BHe⁶⁺ at a bond length of 2, lowest δ state: bounding the electron's mean position along the axis from both sides by a moment bootstrap

An electron moves around two fixed nuclei on the z axis: A, of charge 5, at z = −1, and B, of charge 2, at z = 1. The boron nucleus is A, not B. The electron's distances are a from A and b from B. E is the lowest level with angular momentum 2 about the z axis. In atomic units, without the constant Coulomb energy between A and B,
  H = −∇²/2 + V, with V = −5/a − 2/b.
Take it as known from a trial state that E ≤ −2.19386. The trial state's other means are not bounds, however. The task is to bound the electron's mean position along the axis in the exact state, without a basis set.

The configurations are |a − b| ≤ 2 ≤ a + b. Let c = (a² + b² − 4)/(2ab), the cosine of the angle between the directions to A and B. The lowest state is unique and has no nodes beyond those that its symmetry forces, so it is χ times a function of a and b, where χ = (x + iy)². As ∇²χ = 0, ∇²(χf) = χΔf, where Δf = ∇²f + 2∇χ·∇f/χ. Then
  |∇a|² = 1, |∇b|² = 1, ∇a·∇b = c, Δa = 6/a, Δb = 6/b.
The quantity to bound is the mean of O = a²/4 − b²/4. In the trial state, which comes from a large variational calculation, this mean is about −0.67 (computed).

Let ψ be the lowest state, ⟨X⟩ the mean of X with weight |ψ|², and g = ∇ ln(ψ/χ). For any function f, ⟨f(H − E)⟩ = 0, which after integrating by parts reads
  ⟨f|g|²/2 + f(V − E) − Δf/4⟩ = 0.
For any vector field Y, integrating by parts gives
  ⟨Y·g + div Y/2⟩ = 0,
where div includes the weight |χ|², so that div(h∇v) = ∇h·∇v + hΔv. Here Y and ∇f must stay bounded near the charges, have no jumps, and grow at most like a power, so that no boundary term is left. The bootstrap keeps a few of these identities, forgets that they come from a wave function, and allows any probability distribution of the configuration and of g that satisfies them. The bound is the most extreme mean of any allowed distribution. An identity that this distribution already satisfies can't improve it alone. One that it violates may not either, if other distributions tie with it. To prove a bound, add the identities with multipliers, so that f and Y become sums. Completing the square in g gives
  ⟨f(V − E) − Δf/4 + div Y/2 − |Y|²/(2f)⟩ ≤ 0, provided that f ≥ 0.
As f ≥ 0, this stays true with E raised to −2.19386. Call the function in these brackets U. Then if O + U ≥ C everywhere, ⟨O⟩ ≥ C, and if O − U ≤ C everywhere, ⟨O⟩ ≤ C. “Proved” means that this was verified rigorously for all configurations by Bernstein subdivision. Proved bounds are rounded outwards. Limits are for ε → 0⁺, and a vanishing probability can still add to a mean that is large there. The distributions are rounded, so they meet even the kept identities only to within about 3% of their terms.

Each round scans a list of 26 simple identities (27 for the upper bound) for single additions, taking each f with its matching Y. It also looks for groups, by adding all the identities up to some degree and, if they gain, dropping the least useful in turn. It sets aside additions that gain too little, are numerically doubtful, or would bring more than 6 new identities or 14 in all. Of the rest it keeps the one with the largest estimate of ln(old gap/new gap)/(n + 1), even if another has a better bound. Here n is the number of identities added, and the gap is to the trial state's mean of O. Any other additions shown are picked afterwards, and only if their bounds are worse and don't nearly tie. The tests on the distributions also come afterwards, and play no part in the choice.

First the lower bound. Start with (1), (2) and (3):
  (1) f = 1: ⟨|g|²⟩/2 − 5⟨1/a⟩ − 2⟨1/b⟩ − E = 0.
  (2) Y = ∇a: ⟨∇a·g⟩ + 3⟨1/a⟩ = 0.
  (3) Y = ∇b: ⟨∇b·g⟩ + 3⟨1/b⟩ = 0.
No bound is found with these alone, so the search first adds (4) and (5):
  (4) f = b: ⟨b|g|²⟩/2 − 3⟨1/b⟩/2 − 2 − 5⟨b/a⟩ − E⟨b⟩ = 0.
  (5) Y = b∇a: ⟨b∇a·g⟩ + 3⟨b/a⟩ + ⟨c⟩/2 = 0.
With f = 0.86 + 3.64b and Y = (7b − 0.4)∇a + 3.8∇b, ⟨O⟩ ≥ −1.02 is proved.
The allowed distribution with the smallest ⟨O⟩ is about this one (computed), which no wave function has:
  probability 0.69 at a = 1.65, b = 1.82 (on the side of A), with g = −1.65∇a − 0.508∇b
  probability 0.31 at a = 1.9, b = 3.9 (on the axis, on the side of A), with g = −1.79∇a − 0.25∇b
  probability 0.047ε at a = ε, b = 2 + ε (at A), with g = −1.67∇a − 0.47∇b

Round 1. Some of the candidate identities, tested on this distribution with E = −2.19386:
  (6) f = a²b: ⟨a²b|g|²⟩/2 − 3⟨a²/b⟩/2 − 7⟨b⟩/2 − 2⟨a²⟩ − 5⟨ab⟩ − ⟨ac⟩ − E⟨a²b⟩ = 0.
    Here the left side is 15.1 − 2.0 − 8.6 − 6.0 − 21.8 − 1.0 + 17.1 ≈ −7.2.
  (7) Y = a²b∇b: ⟨a²b∇b·g⟩ + 7⟨a²⟩/2 + ⟨abc⟩ = 0.
    Here the left side is −12.6 + 10.5 + 3.0 ≈ 0.9.
  (8) f = a: ⟨a|g|²⟩/2 − 3⟨1/a⟩/2 − 5 − 2⟨a/b⟩ − E⟨a⟩ = 0.
    Here the left side is 3.25 − 0.94 − 5.00 − 1.55 + 3.79 ≈ −0.45.
  (9) Y = a∇a: ⟨a∇a·g⟩ + 7/2 = 0.
    Here the left side is −3.28 + 3.50 ≈ 0.22.
  (10) Y = a∇b: ⟨a∇b·g⟩ + 3⟨a/b⟩ + ⟨c⟩/2 = 0.
    Here the left side is −2.42 + 2.33 + 0.27 ≈ 0.18.
  (11) Y = a²b∇a: ⟨a²b∇a·g⟩ + 4⟨ab⟩ + ⟨a²c⟩/2 = 0.
    Here the left side is −15.1 + 17.5 + 0.9 ≈ 3.3.
Adding identities to those kept so far would give (computed):
  (8), (9) and (10): ⟨O⟩ ≥ −0.92
  (6), (7) and (11): ⟨O⟩ ≥ −0.88
  (10): ⟨O⟩ ≥ −0.96
Keep (6), (7) and (11). Leaving one of them out would give, for example (computed):
  (6) and (7) alone: no gain (meaning under about 1% of what is left to gain)
  (6) and (11) alone: no gain
With f = 0.01 + 2.09b + 0.0009a²b and Y = (−1 + 4b + 0.07a²b)∇a + (1.93 − 0.07a²b)∇b, ⟨O⟩ ≥ −0.89 is proved.
The allowed distribution with the smallest ⟨O⟩ is about this one (computed), which no wave function has:
  probability 0.59092 at a = 2.05, b = 1.68 (on the side of B), with g = −1.76∇a − 0.41∇b
  probability 0.37 at a = 1.83, b = 3.83 (on the axis, on the side of A), with g = −1.9∇a − 0.13∇b
  probability 0.039 at a = 0.25, b = 1.75 (between A and B, on the side of A), with g = −1.64∇a − 0.524∇b
  probability 0.00008 at a = 26, b = 26.1 (on the side of A), with g = −19∇a + 17.5∇b

Round 2. Some of the candidate identities, tested on this distribution with E = −2.19386:
  (8) as above.
    Here the left side is 3.77 − 0.97 − 5.00 − 1.81 + 4.17 ≈ 0.16.
  (9) as above.
    Here the left side is −3.74 + 3.50 ≈ −0.24.
  (10) as above.
    Here the left side is −2.80 + 2.71 + 0.30 ≈ 0.21.
  (12) Y = b∇b: ⟨b∇b·g⟩ + 7/2 = 0.
    Here the left side is −3.98 + 3.50 ≈ −0.48.
Adding identities to those kept so far would give (computed):
  (10): ⟨O⟩ ≥ −0.844
  (9): ⟨O⟩ ≥ −0.866
  (8), (9), (10) and (12): ⟨O⟩ ≥ −0.724
Keep (8), (9), (10) and (12). Leaving one of them out would give, for example (computed):
  (8), (9) and (10) alone: ⟨O⟩ ≥ −0.766
  (8), (10) and (12) alone: ⟨O⟩ ≥ −0.801
  (8), (9) and (12) alone: ⟨O⟩ ≥ −0.742
With f = 10.092 − 1.9a + 2.182b + 0.011a²b and Y = (14.69 − 3.6a + 4.4b + 0.09a²b)∇a + (4.3 + 0.8a − 0.4b − 0.09a²b)∇b, ⟨O⟩ ≥ −0.726 is proved.
The allowed distribution with the smallest ⟨O⟩ is about this one (computed), which no wave function has:
  probability 0.385 at a = 1.16, b = 2.31 (on the side of A), with g = −1.62∇a − 0.31∇b
  probability 0.23 at a = 1.73, b = 1.67 (on the side of B), with g = −1.55∇a − 0.43∇b
  probability 0.17 at a = 2.86, b = 2.4 (on the side of B), with g = −1.65∇a − 0.38∇b
  probability 0.13 at a = 2.76, b = 3.71 (on the side of A), with g = −1.78∇a − 0.19∇b
  probability 0.085 at a = 2.4, b = 4.3 (on the side of A), with g = −1.79∇a − 0.15∇b

Round 3. Some of the candidate identities, tested on this distribution with E = −2.19386:
  (13) Y = a²∇a: ⟨a²∇a·g⟩ + 4⟨a⟩ = 0.
    Here the left side is −7.63 + 7.57 ≈ −0.06.
  (14) Y = ab∇b: ⟨ab∇b·g⟩ + 7⟨a⟩/2 + ⟨bc⟩/2 = 0.
    Here the left side is −7.53 + 6.63 + 0.81 ≈ −0.09.
  (15) Y = b²∇a: ⟨b²∇a·g⟩ + 3⟨b²/a⟩ + ⟨bc⟩ = 0.
    Here the left side is −13.1 + 11.4 + 1.6 ≈ −0.1.
Adding identities to those kept so far would give (computed):
  (13): ⟨O⟩ ≥ −0.716
  (14): ⟨O⟩ ≥ −0.713
  (15): ⟨O⟩ ≥ −0.708
Keep (15). With f = 10.149 − 1.68a + 2.71b + 0.0007a²b and Y = (13.47 − 3a + 6.2b − 0.16b² + 0.03a²b)∇a + (5.31 + 0.6a − 0.54b − 0.03a²b)∇b, ⟨O⟩ ≥ −0.71 is proved.
One more round was tried, but did not end in a better proved bound.

Now the upper bound. Start with (1), (2) and (3).
No bound is found with these alone, so the search first adds (8) and (10).
With f = 2.9 + 1.44a and Y = 8∇a + (2.3a − 0.6)∇b, ⟨O⟩ ≤ −0.01 is proved.
The allowed distribution with the largest ⟨O⟩ is about this one (computed), which no wave function has:
  probability 0.83 at a = 1.44, b = 2.21 (on the side of A), with g = −1.61∇a − 0.545∇b
  probability 0.17 at a = 4.3, b = 2.3 (on the axis, on the side of B), with g = −0.88∇a − 1.02∇b
  probability 0.0072ε at a = 2 + ε, b = ε (at B), with g = −1.38∇a − 0.692∇b

Round 1. Some of the candidate identities, tested on this distribution with E = −2.19386:
  (16) f = ab: ⟨ab|g|²⟩/2 − 3⟨a/b⟩/2 − 3⟨b/a⟩/2 − 2⟨a⟩ − 5⟨b⟩ − ⟨c⟩/2 − E⟨ab⟩ = 0.
    Here the left side is 7.9 − 1.3 − 2.0 − 3.9 − 11.1 − 0.3 + 9.5 ≈ −1.2.
  (17) Y = ab∇a: ⟨ab∇a·g⟩ + 7⟨b⟩/2 + ⟨ac⟩/2 = 0.
    Here the left side is −8.12 + 7.79 + 0.64 ≈ 0.31.
  (14) as above.
    Here the left side is −6.61 + 6.74 + 0.62 ≈ 0.75.
  (12) as above.
    Here the left side is −3.11 + 3.50 ≈ 0.39.
  (18) f = a²: ⟨a²|g|²⟩/2 − 7/2 − 2⟨a²/b⟩ − 5⟨a⟩ − E⟨a²⟩ = 0.
    Here the left side is 8.9 − 3.5 − 4.3 − 9.6 + 10.7 ≈ 2.2.
  (13) as above.
    Here the left side is −9.18 + 7.70 ≈ −1.48.
  (19) Y = a²∇b: ⟨a²∇b·g⟩ + 3⟨a²/b⟩ + ⟨ac⟩ = 0.
    Here the left side is −8.20 + 6.52 + 1.29 ≈ −0.39.
  (9) as above.
    Here the left side is −3.62 + 3.50 ≈ −0.12.
Adding identities to those kept so far would give (computed):
  (14), (16) and (17): ⟨O⟩ ≤ −0.07
  (12): ⟨O⟩ ≤ −0.09
  (13), (18) and (19): ⟨O⟩ ≤ −0.41
  (9): ⟨O⟩ ≤ −0.09
Keep (13), (18) and (19). Leaving one of them out would give, for example (computed):
  (13) and (18) alone: ⟨O⟩ ≤ −0.31
With f = 5.73 − 0.19a + 0.4a² and Y = (9.5 + 0.1a²)∇a + (0.84 + 0.9a + 0.5a²)∇b, ⟨O⟩ ≤ −0.4 is proved.
The allowed distribution with the largest ⟨O⟩ is about this one (computed), which no wave function has:
  probability 0.612 at a = 1.45, b = 2.34 (on the side of A), with g = −1.54∇a − 0.508∇b
  probability 0.34 at a = 2.78, b = 2.58 (on the side of B), with g = −1.24∇a − 0.869∇b
  probability 0.031 at a = 1, b = 1 (between A and B, in the midplane), with g = −1.62∇a − 0.38∇b
  probability 0.009 at a = 0.3, b = 2.3 (on the axis, on the side of A), with g = −1.67∇a − 0.2∇b
  probability 0.008 at a = 4.2, b = 2.2 (on the axis, on the side of B), with g = −0.94∇a − 1.12∇b
  probability 0.039ε at a = 2 + ε, b = ε (at B), with g = −1.42∇a − 0.668∇b

Round 2. Some of the candidate identities, tested on this distribution with E = −2.19386:
  (9) as above.
    Here the left side is −3.48 + 3.50 ≈ 0.02.
  (4) as above.
    Here the left side is 4.26 − 0.71 − 2.00 − 7.04 + 5.22 ≈ −0.27.
  (5) as above.
    Here the left side is −4.34 + 4.22 + 0.28 ≈ 0.16.
Adding identities to those kept so far would give (computed):
  (9): no gain
  (4) and (5): ⟨O⟩ ≤ −0.520
Keep (4) and (5). Leaving one of them out would give, for example (computed):
  (4) alone: ⟨O⟩ ≤ −0.448
  (5) alone: ⟨O⟩ ≤ −0.490
With f = 8.15 + 0.28a + 1.1b + 0.084a² and Y = (11.4 + 3b − 0.3a²)∇a + (3.44 + a + 0.3a²)∇b, ⟨O⟩ ≤ −0.513 is proved.
One more round was tried, but did not end in a better proved bound.

Together, −0.71 ≤ ⟨O⟩ ≤ −0.513.